The first gap of a non-separable two-dimensional optical lattice, without searching the zone

An atom in the infinite continuum has H = −(∂x² + ∂y²) + V, of period 2π in each coordinate, with

V = −0.4 C₁ − 0.4 C₂ − 0.2 C₃ + 0.2 C₄
C₁ = cos x
C₂ = cos y
C₃ = cos x cos y
C₄ = cos x cos 2y

All quantities are dimensionless, and Eₙ(k) is the nth Bloch level. Bound Δ = min E₂(k) − max E₁(k).

Bounds are rounded outwards (lower ones down, upper ones up). Percentages and bounds on Δ come from the printed numbers.

First compare with separable potentials. For factors in [−1, 1], a product falls short of 1 by at most the sum of their shortfalls, and is at most the mean of their squares. Both bounds are exact at the origin:

−1 + cos x + cos y ≤ C₃ ≤ 1/2 + (1/4) cos 2x + (1/4) cos 2y
−1 + cos x + cos 2y ≤ C₄ ≤ 1/2 + (1/4) cos 2x + (1/4) cos 4y
V ≥ V₋ = −0.3 − 0.2 cos x − 0.05 cos 2x − 0.4 cos y + 0.15 cos 2y
V ≤ V₊ = 0.3 − 0.6 cos x + 0.05 cos 2x − 0.6 cos y + 0.05 cos 4y

Their bands are sums of one-dimensional bands, whose edges are periodic or antiperiodic levels. Leaving out the constants:

axis | V₋: band 1 starts above | V₋: band 2 starts above | V₊: band 1 ends below
x | −0.021 | 0.346 | −0.082
y | −0.071 | 0.408 | −0.088

So E₁ ≤ 0.3 − 0.082 − 0.088 = 0.13 and, exciting along x, E₂ ≥ −0.3 + 0.346 − 0.071 = −0.025. These bounds overlap, so they don't decide whether there is a gap.

Next put walls at x, y = ±π. Every Bloch state is allowed by free (Neumann) walls, and every state within hard (Dirichlet) walls obeys any Bloch condition. So at all k, E₂ is at least the second free level N₂, and E₁ at most the first hard level D₁. The box's states separate by parity. Term by term V ≥ −(0.4×1 + 0.4×1 + 0.2×1 + 0.2×1) = −1.2, and subdividing the cell proves V ≥ v = −0.826.

The factor cosⁿ(x/2) vanishes on the walls, and has ⟨−∂x²⟩ = n²/(8n − 4) and ⟨cos hx⟩ = n!²/[(n − h)!(n + h)!]. The product with n = 1 and 1 has kinetic energy 1/4 + 1/4, and ⟨C₁⟩ = 1/2, ⟨C₂⟩ = 1/2, ⟨C₃⟩ = 1/4 and ⟨C₄⟩ = 0. So D₁ ≤ 0.050.

N₂ is the least of the second all-even free level and the other parities' lowest ones. To see how one is bounded, take the lowest that is odd only in y.

function | kinetic energy t | mean square
f₁ = sin(y/2) | 0.25 | 1/2
f₂ = cos x sin(y/2) | 1.25 | 1/4
f₃ = sin(3y/2) | 2.25 | 1/2
f₄ = cos x sin(3y/2) | 3.25 | 1/4
f₅ = cos 2x sin(y/2) | 4.25 | 1/4
f₆ = cos 2x sin(3y/2) | 6.25 | 1/4
f₇ = sin(5y/2) | 6.25 | 1/2
f₈ = cos x sin(5y/2) | 7.25 | 1/4
f₉ = cos 2x sin(5y/2) | 10.25 | 1/4

C₁f₁ = f₂
C₂f₁ = −(1/2) f₁ + (1/2) f₃
C₃f₁ = −(1/2) f₂ + (1/2) f₄
C₄f₁ = −(1/2) f₄ + (1/2) f₈
Vf₁ = 0.2 f₁ − 0.3 f₂ − 0.2 f₃ − 0.2 f₄ + 0.1 f₈
C₁f₂ = (1/2) f₁ + (1/2) f₅
C₂f₂ = −(1/2) f₂ + (1/2) f₄
C₃f₂ = −(1/4) f₁ + (1/4) f₃ − (1/4) f₅ + (1/4) f₆
C₄f₂ = −(1/4) f₃ − (1/4) f₆ + (1/4) f₇ + (1/4) f₉
Vf₂ = −0.15 f₁ + 0.2 f₂ − 0.1 f₃ − 0.2 f₄ − 0.15 f₅ − 0.1 f₆ + 0.05 f₇ + 0.05 f₉

Orthogonal to f₁ and f₂, H ≥ t + v ≥ 2.25 − 0.826 = 1.424. So E = 0.34 is a lower bound if the Schur complement of H − E on f₁ and f₂ is nonnegative. Each other function lowers that by at most the product of its couplings over t + v − E, which leaves 1/2 × [[a, b], [b, c]], with
a = 0.11 − 0.04/1.084 − 0.02/2.084 − 0.005/6.084 ≥ 0.062
c = 0.555 − 0.01/1.084 − 0.02/2.084 − 0.01125/3.084 − 0.0075/5.084 − 0.00125/9.084 ≥ 0.53
|b| = |−0.15 − 0.02/1.084 − 0.02/2.084| ≤ 0.179
As a > 0 and ac ≥ b², this level is at least 0.34. That is above the −0.025 from V₋.

In large bases of sines and cosines, Ritz's method and a Schur complement, with V ≥ −0.826 on the omitted functions, give:

walls | first function | its energy | lowest level | second level
free | 1 | 0 | [−0.177, −0.176] | [0.954, 0.955]
free | sin(y/2) | 0.45 | [0.36283, 0.36284] | –
free | sin(x/2) | 0.45 | [0.372, 0.373] | –
free | sin(x/2) sin(y/2) | 0.85 | [0.826, 0.827] | –
hard | cos(x/2) cos(y/2) | 0.05 | [0.00445, 0.00446] | –

So N₂ ≥ 0.36283, from the sin(y/2) level, D₁ ≤ 0.00446, and Δ ≥ 0.35837. Conversely, E₂ ≤ 0.36284 at k = (0, 1/2) and E₁ ≥ 0.00445 at (1/2, 1/2), so Δ ≤ 0.35839. Reflected in the walls, a box's states are Bloch states, and here the walls lose nothing within the precision. Smaller bases, with at least one function for each level, fall short of that upper bound on Δ as follows.

kinetic energy up to | free functions | N₂ ≥ | D₁ ≤ | Δ ≥ | relative shortfall | time
1 | 6 | 0.20 | 0.06 | 0.14 | 61% | 38 ms
2.5 | 13 | 0.3561 | 0.0054 | 0.3507 | 2.1% | 66 ms
5 | 22 | 0.36273 | 0.00500 | 0.35773 | 0.18% | 28 ms
10 | 39 | 0.36283 | 0.00447 | 0.35836 | 0.0084% | 34 ms

Moving one pair of walls to 0 and 2π gives N₂ ≥ −0.084 and D₁ ≤ 0.496 for x; N₂ ≥ −0.082 and D₁ ≤ 0.483 for y. Each of these fails to separate the bands.